A one-dimensional cluster A₂B₂ with contact forces

The real line holds two bosons A of mass 9 and two bosons B of mass 1. H = Σpᵢ²/2mᵢ + Σgᵢⱼδ(xᵢ − xⱼ) over six pairs (ħ = 1), where g(AA) = −4, g(AB) = −1 and g(BB) = −2. Is A₂B₂ stable, and where is the bottom E of its spectrum?

Decimal bounds, including those on the margin of stability, are rounded outwards (lower ones down, upper ones up). Percentages come from the printed bounds.

A pair of reduced mass μ has the cusp exp(−κ|x|), with κ = −μg: κ(AA) = 4 × 9/2 = 18, κ(AB) = 1 × 9/10 = 9/10 and κ(BB) = 2 × 1/2 = 1. So A₂ is bound at −½ × 18 × 4 = −36, AB is bound at −½ × 9/10 × 1 = −9/20 and B₂ is bound at −½ × 1 × 2 = −1.

Hall–Post: the internal kinetic energy is the sum of the pairs' relative ones with weights (mᵢ + mⱼ)/20, and each weight divides that pair's energy. That gives E ≥ −36/(9/10) − 4 × (9/20)/(1/2) − 1/(1/10) = −268/5 = −53.6000.

Barta: E is at least the least Hψ/ψ of any positive ψ. The product ψ of the six cusps cancels every δ, and decays in each gap at the rate a = Σκ of the pairs spanning it. With vᵢ = −∂ᵢ ln ψ/mᵢ, the four orderings up to reflection have
ordering | a | v | Hψ/ψ = −Σ½mv² | probability
AABB | 99/5, 18/5, 14/5 | −11/5, 9/5, 4/5, 14/5 | −1089/50 − 729/50 − 8/25 − 98/25 = −203/5 | 0.5564
ABAB | 99/5, 104/5, 14/5 | −11/5, −1, 2, 14/5 | −1089/50 − 1/2 − 18 − 98/25 = −221/5 | 0.0963
ABBA | 99/5, 104/5, 99/5 | −11/5, −1, 1, 11/5 | −1089/50 − 1/2 − 1/2 − 1089/50 = −1114/25 | 0.0068
BAAB | 14/5, 104/5, 14/5 | −14/5, −2, 2, 14/5 | −98/25 − 18 − 18 − 98/25 = −1096/25 | 0.3405
The least value, in ABBA, proves E ≥ −1114/25 = −44.5600. The probabilities go as 1/Πa, halved for ABBA and BAAB with no separate mirror image, and averaging with their unrounded values gives E ≤ −106244/2525 ≤ −42.0768.

The v need not be a gradient. Squaring ∂ᵢ + mᵢvᵢ proves E ≥ −max Σ½mv² whenever the separation speeds of two neighbours, before and after their exchange, add up to at least −2g: 8 for AA, 2 for AB and 4 for BB. The optimum rounds to this, with v reversed and negated in mirror images.
ordering | v | Σ½mv²
AABB | −2.24, 1.76, 1.16, 3.16 | 42.184
ABAB | −2.17, −0.66, 1.94, 2.8 | 42.26405
ABBA | −2.14, −1, 1, 2.14 | 42.2164
BAAB | −2.49, −2, 2, 2.49 | 42.2001
In AABB, for instance, AA has 2 × 4 = 8, AB has −0.6 + 2.6 = 2 with ABAB and BB has 2 × 2 = 4. Hence E ≥ −42.26405.

For an upper bound, let the rate in a gap depend freely on the two groups that it separates: a = 20 for A–AB₂, 2.8 for B–A₂B, 4 for A₂–B₂ and 20.7 for AB–AB.
ordering | probability | v | Σ½mv² | contacts Σga
AABB | 0.5272 | −20/9, 16/9, 1.2, 2.8 | 41.08 | −80 − 4 − 5.6 = −89.6
ABAB | 0.1019 | −20/9, −0.7, 179/90, 2.8 | 44.19 | −20 − 20.7 − 2.8 = −43.5
ABBA | 0.0071 | −20/9, −0.7, 0.7, 20/9 | 44.93 | −20 − 41.4 − 20 = −81.4
BAAB | 0.3638 | −2.8, −179/90, 179/90, 2.8 | 43.44 | −2.8 − 82.8 − 2.8 = −88.4
The unrounded entries give E ≤ −42.1232, and sums of 3, 8 and 24 such functions, with identical particles told apart and then symmetrized, give −42.1358, −42.1543 and −42.1575 (0.95 s).

Against E ≤ −42.1575, relative gaps are 27% for Hall–Post, 5.7% for Barta and 0.099% for the unrounded v, whose bound is −42.1991 (10 ms). Uncertified, the optimum's multipliers (and the trial state) give probability 0.483 (0.508) to AABB, 0.406 (0.383) to BAAB and 0.103 (0.102) to ABAB, the trial state's three likeliest orderings, while ⟨δ⟩ is 18.06 (18.06) for AA, 2.20 (2.20) for AB and 1.68 (1.65) for BB.

The same bound on the fragments gives thresholds of at least −37.8023 for B + A₂B, −37 for A₂ + B₂, at least −2.5855 for A + AB₂ and −9/10 for AB + AB. So A₂B₂ is stable, by at least 4.3552, or about 10% of |E|.